Bounds on ground-state correlations in the ionic t–V model on the two-leg ladder at n = 5/8

Spinless fermions move on an infinite one-dimensional lattice with sites A, B, C and D in each cell. Each cell's bonds, with the far end's cell offset in brackets, are of two types:
  α (legs): A–C, B–D, C–A(1), D–B(1), with t = 1
  β (rungs): A–B, C–D, with t = 2
Each site has three bonds.

  H = Σ_bonds [−t T_ij + V n_i n_j] + Σ_sites ε n_i,

with T_ij = c†_i c_j + h.c. and n_i = c†_i c_i. Here V = 0.5; ε = 0.5 on A and D; ε = −0.5 on B and C. There are n = 5/8 fermions per site, or 5/2 per cell, and e is the ground-state energy per site. What can be proved about ⟨n(B0)⟩ and ⟨n(A0) n(B0)⟩ and about other local means, in any ground state averaged over the translations and point symmetries of H? Sites are named by position, so B1 is site B of cell 1.

Bounds and proved ranges are rounded outwards (lower ends down, upper ends up), and a tiny safety margin can shift even round values. Percentages and ratios come from the printed numbers.

The state's expectation values (moments) have the given density, and obey four more kinds of constraint. Minimizing and maximizing a mean over all symmetric moments that do so is a semidefinite program, whose dual certifies the range.

Positivity: ⟨O†O⟩ ≥ 0 for every O on one bond, and for all linear combinations of the following. Operators are taken from windows: those of radius 0 to 5, counted in bonds, around the sites A0 C0 hold 2, 6, 10, 14, 18 and 22 sites. The largest supplies c_i. That of radius 3 supplies n_i; c†_i c_j; c_i c_j; ñ_i c_j. Here a pair i, j is a bond; ñ_i = n_i − ½. Adjoints are included. Positivity is also imposed for all O on the sites A0 B0 C0 D0 A1 B1. These involve 550 moments and give e ≥ −0.75576.

Energy: a ground state lies below every trial state. Uncorrelated sites, filled at random so as to minimize just the on-site terms, have energy 0. A Hartree–Fock state with about equal densities on equivalent sites gives e ≤ −0.75102. Matrix-product states of bond dimension 16, 40 and 100 give e ≤ −0.75258, −0.75272 and −0.75273. So the moments' energy is held below −0.75273.

Stationarity: ⟨[H, O]⟩ = 0 for every number-conserving O. A search among O of low degree gave 16 independent equations with no new moments, raising the bound to −0.75567. Examples follow.
O = c†_i c_j − h.c., with i = B0, j = A0, gives after merging equivalent terms
  −4⟨n(A0)⟩ + 4⟨n(B0)⟩ − ⟨T(A0,B0)⟩ − 2⟨T(A0,D0)⟩ + 2⟨T(B0,C0)⟩ − ⟨n(C0) T(A0,B0)⟩ + ⟨n(D0) T(A0,B0)⟩ = 0.
From the best trial state's unrounded means these terms are about −2.088, 2.912, −0.710, 0.462, −0.437, −0.541 and 0.402, which cancel to three decimals. Without stationarity, the moments found at the lowest and highest ⟨n(B0)⟩ make it −0.26 and 0.27.
O = c†_i c_j − h.c., with i = C1, j = A1, gives after merging equivalent terms
  −2⟨n(A1)⟩ + 2⟨n(B1)⟩ − ⟨T(A1,C1)⟩ − 2⟨T(A1,D1)⟩ + 2⟨T(B1,C1)⟩ − ⟨T(A1,A2)⟩ + ⟨T(C0,C1)⟩ − 0.5⟨n(B1) T(A1,C1)⟩ + 0.5⟨n(D1) T(A1,C1)⟩ + 0.5⟨n(A1) T(C1,A2)⟩ − 0.5⟨n(C0) T(A1,C1)⟩ = 0.
From the best trial state's unrounded means these terms are about −1.0441, 1.4559, −0.2343, 0.4622, −0.4367, −0.2333, 0.0843, −0.1241, 0.1026, 0.0490 and −0.0814, with sum 0.0001. Without stationarity, the moments found at the lowest and highest ⟨n(B0)⟩ make it −0.09 and 0.09.

Stability: the state is a ground state of H − μN for some chemical potential μ, so ⟨O†[H − μN, O]⟩ ≥ 0. This is imposed for linear combinations of one-site operators from the window of radius 3. Since μ is unknown, they have to conserve N. For Hermitian O it is the sum rule ⟨[O, [H, O]]⟩ ≥ 0:
  O = n(B0) gives 2⟨T(A0,B0)⟩ + 2⟨T(B0,D0)⟩ ≥ 0.

The table has the proved ranges as constraints are added, and then as some are weakened again.
constraints | ⟨n(B0)⟩ | ⟨n(A0) n(B0)⟩ | seconds
single bonds and energy | 0.3625 to 0.9454 | 0.2499 to 0.5014 | <0.1
positivity and energy | 0.6922 to 0.7568 | 0.2501 to 0.2611 | 3
+ stationarity | 0.7189 to 0.7317 | 0.2517 to 0.2589 | 2
+ stability | 0.7189 to 0.7317 | 0.2517 to 0.2589 | 3
no energy ceiling | 0.4630 to 0.8406 | 0.2499 to 0.6251 | 2
no energy ceiling and no stability | 0.4536 to 0.8411 | 0.2499 to 0.6251 | 2
For ⟨n(B0)⟩, stationarity narrows the range by 80%. With no ceiling it is 30 times as wide. For ⟨n(A0) n(B0)⟩, stationarity narrows the range by 35%. With no ceiling it is 52 times as wide.

With all constraints, the proved ranges are these, beside uncertified values.
mean | bonds apart | proved range | best trial state | mean field
⟨n(B0)⟩ | 0 | 0.7189 to 0.7317 | 0.7280 | 0.7289
⟨n(A0)⟩ | 0 | 0.518 to 0.532 | 0.522 | 0.521
⟨T(A0,C0)⟩ | 1 | 0.230 to 0.255 | 0.234 | 0.235
⟨T(A0,B0)⟩ | 1 | 0.687 to 0.716 | 0.710 | 0.711
⟨T(B0,B1)⟩ | 2 | 0.076 to 0.094 | 0.084 | 0.084
⟨T(A0,D0)⟩ | 2 | −0.245 to −0.215 | −0.231 | −0.231
⟨T(B0,C0)⟩ | 2 | −0.224 to −0.206 | −0.218 | −0.219
⟨T(A0,A1)⟩ | 2 | 0.186 to 0.250 | 0.233 | 0.235
⟨n(A0) n(B0)⟩ | 1 | 0.2517 to 0.2589 | 0.2531 | 0.2535
⟨n(A0) n(C0)⟩ | 1 | 0.351 to 0.364 | 0.360 | 0.366
⟨n(A0) n(A1)⟩ | 2 | 0.226 to 0.296 | 0.259 | 0.258
⟨n(B0) n(B1)⟩ | 2 | 0.503 to 0.547 | 0.528 | 0.530
⟨n(B0) n(C0)⟩ | 2 | 0.510 to 0.528 | 0.523 | 0.519
⟨n(A0) n(D0)⟩ | 2 | 0.253 to 0.281 | 0.267 | 0.258

The ranges prove, for instance, ⟨n(B0)⟩ > ⟨n(A0)⟩, ⟨T(A0,B0)⟩ > ⟨T(A0,C0)⟩, ⟨T(A0,A1)⟩ > ⟨T(B0,B1)⟩ and ⟨n(A0) n(C0)⟩ > ⟨n(A0) n(B0)⟩. They exclude the mean-field value of ⟨n(A0) n(C0)⟩. The energy itself is known to 0.39% of the 0.75273 gained over the uncorrelated sites: −0.75567 ≤ e ≤ −0.75273.